A one-dimensional cluster A₃BC with contact forces

The real line holds three bosons A of mass 1, one particle B of mass 2 and one particle C of mass 1. H = Σpᵢ²/2mᵢ + Σgᵢⱼδ(xᵢ − xⱼ) over ten pairs (ħ = 1), where g(AA) = −1, g(AB) = −2, g(AC) = −4 and g(BC) = 1. Is A₃BC stable, and where is the bottom E of its spectrum?

Decimal bounds, including those on the margin of stability, are rounded outwards (lower ones down, upper ones up). Percentages come from the printed bounds.

A pair of reduced mass μ has the cusp exp(−κ|x|), with κ = −μg: κ(AA) = 1 × 1/2 = 1/2, κ(AB) = 2 × 2/3 = 4/3, κ(AC) = 4 × 1/2 = 2 and κ(BC) = −1 × 2/3 = −2/3. So A₂ is bound at −½ × 1/2 × 1 = −1/4, AB is bound at −½ × 4/3 × 2 = −4/3 and AC is bound at −½ × 2 × 4 = −4.

Hall–Post: the internal kinetic energy is the sum of the pairs' relative ones with weights (mᵢ + mⱼ)/6, and each weight divides that pair's energy. Dropping the BC repulsion leaves E ≥ −3 × (1/4)/(1/3) − 3 × (4/3)/(1/2) − 3 × 4/(1/3) = −185/4 = −46.2500.

Barta: E is at least the least Hψ/ψ of any positive ψ. The product ψ of the ten cusps cancels every δ, and decays in each gap at the rate a = Σκ of the pairs spanning it. With vᵢ = −∂ᵢ ln ψ/mᵢ, the ten orderings up to reflection have
ordering | a | v | Hψ/ψ = −Σ½mv² | probability
AAABC | 13/3, 23/3, 10, 16/3 | −13/3, −10/3, −7/3, 7/3, 16/3 | −112/3 | 0.0383
AAACB | 13/3, 23/3, 10, 10/3 | −13/3, −10/3, −7/3, 20/3, 5/3 | −128/3 | 0.0613
AABAC | 13/3, 23/3, 17/3, 16/3 | −13/3, −10/3, 1, 1/3, 16/3 | −272/9 | 0.0677
AABCA | 13/3, 23/3, 17/3, 13/3 | −13/3, −10/3, 1, 4/3, 13/3 | −236/9 | 0.0833
AACAB | 13/3, 23/3, 5, 10/3 | −13/3, −10/3, 8/3, 5/3, 5/3 | −68/3 | 0.1227
AACBA | 13/3, 23/3, 5, 13/3 | −13/3, −10/3, 8/3, 1/3, 13/3 | −28 | 0.0944
ABAAC | 13/3, 5, 17/3, 16/3 | −13/3, −1/3, −2/3, 1/3, 16/3 | −24 | 0.1037
ABACA | 13/3, 5, 17/3, 13/3 | −13/3, −1/3, −2/3, 4/3, 13/3 | −20 | 0.1277
ACAAB | 13/3, 17/3, 5, 10/3 | −13/3, −4/3, 2/3, 5/3, 5/3 | −44/3 | 0.1660
BAAAC | 10/3, 5, 17/3, 16/3 | −5/3, −5/3, −2/3, 1/3, 16/3 | −56/3 | 0.1349
The least value, in AAACB, proves E ≥ −128/3 ≥ −42.6667. The probabilities go as 1/Πa, and averaging with their unrounded values gives E ≤ −782/33 ≤ −23.6969.

The v need not be a gradient. Squaring ∂ᵢ + mᵢvᵢ proves E ≥ −max Σ½mv² whenever the separation speeds of two neighbours, before and after their exchange, add up to at least −2g: 2 for AA, 4 for AB, 8 for AC and −2 for BC. The optimum rounds to this, with v reversed and negated in mirror images.
ordering | v | Σ½mv²
AAABC | −3.75, −2.75, −1.75, 2.16, 3.95 | 24.8106
AAACB | −3.52, −2.52, −1.52, 5.04, 1.25 | 24.7889
AABAC | −3.89, −2.89, 0.56, 0.65, 4.99 | 24.717
AABCA | −4.1, −3.1, 0.85, 0.91, 4.57 | 24.789
AACAB | −4.48, −3.48, 0.93, 2.37, 2.32 | 24.7137
AACBA | −4.04, −3.04, 2.3, 0.24, 4.29 | 24.68625
ABAAC | −4.05, −0.9, −0.35, 0.65, 5.56 | 24.74055
ABACA | −4.4, −0.83, −0.78, 1.88, 4.97 | 24.79075
ACAAB | −5.14, −2.62, 0.97, 1.97, 2.4 | 24.8129
BAAAC | −2.31, −1.46, −0.46, 0.54, 6.02 | 24.7737
In ABACA, for instance, AB has 3.57 + 0.43 = 4 with BAACA, BA has 0.05 + 3.95 = 4 with AABCA, AC has 2.66 + 5.34 = 8 with ABCAA and CA has 3.09 + 4.91 = 8 with ABAAC. Hence E ≥ −24.8129.

For an upper bound, let the rate in a gap depend freely on the two groups that it separates: a = 4.4 for A–A₂BC, 4.1 for B–A₃C, 5.4 for C–A₃B, 7.4 for A₂–ABC, 5.8 for AB–A₂C, 6.2 for AC–A₂B and 9.2 for BC–A₃.
ordering | probability, rounded to sum to 1 | v | Σ½mv² | contacts Σga
AAABC | 0.0544 | −4.4, −3, −1.8, 1.9, 5.4 | 33.99 | −4.4 − 7.4 − 18.4 + 5.4 = −24.8
AAACB | 0.0716 | −4.4, −3, −1.8, 5.1, 2.05 | 33.01 | −4.4 − 7.4 − 36.8 + 4.1 = −44.5
AABAC | 0.0806 | −4.4, −3, 0.6, 0.8, 5.4 | 29.44 | −4.4 − 14.8 − 12.4 − 21.6 = −53.2
AABCA | 0.0990 | −4.4, −3, 0.6, 1.8, 4.4 | 25.84 | −4.4 − 14.8 + 6.2 − 17.6 = −30.6
AACAB | 0.1135 | −4.4, −3, 1.6, 1.7, 2.05 | 21.11 | −4.4 − 29.6 − 23.2 − 8.2 = −65.4
AACBA | 0.1058 | −4.4, −3, 1.6, 0.7, 4.4 | 25.63 | −4.4 − 29.6 + 5.8 − 8.8 = −37
ABAAC | 0.1029 | −4.4, −0.7, −0.4, 0.8, 5.4 | 25.15 | −8.8 − 11.6 − 6.2 − 21.6 = −48.2
ABACA | 0.1263 | −4.4, −0.7, −0.4, 1.8, 4.4 | 21.55 | −8.8 − 11.6 − 24.8 − 17.6 = −62.8
ACAAB | 0.1355 | −4.4, −1.8, 0.4, 1.7, 2.05 | 17.03 | −17.6 − 24.8 − 5.8 − 8.2 = −56.4
BAAAC | 0.1104 | −2.05, −1.7, −0.4, 0.8, 5.4 | 20.63 | −8.2 − 5.8 − 6.2 − 21.6 = −41.8
The unrounded entries give E ≤ −24.1966, and sums of 3, 8 and 24 such functions, with identical particles told apart and then symmetrized, give −24.2927, −24.3966 and −24.4278 (3.6 s).

Against E ≤ −24.4278, relative gaps are 89% for Hall–Post, 75% for Barta and 1.4% for the unrounded v, whose bound is −24.7603 (30 ms). Dropping the BC repulsion lowers that to −26.575. Uncertified, the optimum's multipliers (and the trial state) give probability 0.109 (0.126) to ACAAB, 0.119 (0.126) to ABACA and 0.106 (0.115) to AACAB, the trial state's three likeliest orderings, while ⟨δ⟩ is 1.95 (1.97) for AA, 2.20 (2.19) for AB, 2.67 (2.62) for AC and 1.59 (1.73) for BC.

The same bound on the fragments gives thresholds of at least −17.6667 for B + A₃C, at least −13.3878 for A + A₂BC, at least −11.1720 for AB + A₂C, at least −7.6219 for AC + A₂B, at least −7.1147 for C + A₃B, at least −5.3614 for A₂ + ABC and −1 for BC + A₃. So A₃BC is stable, by at least 6.7611, or about 28% of |E|.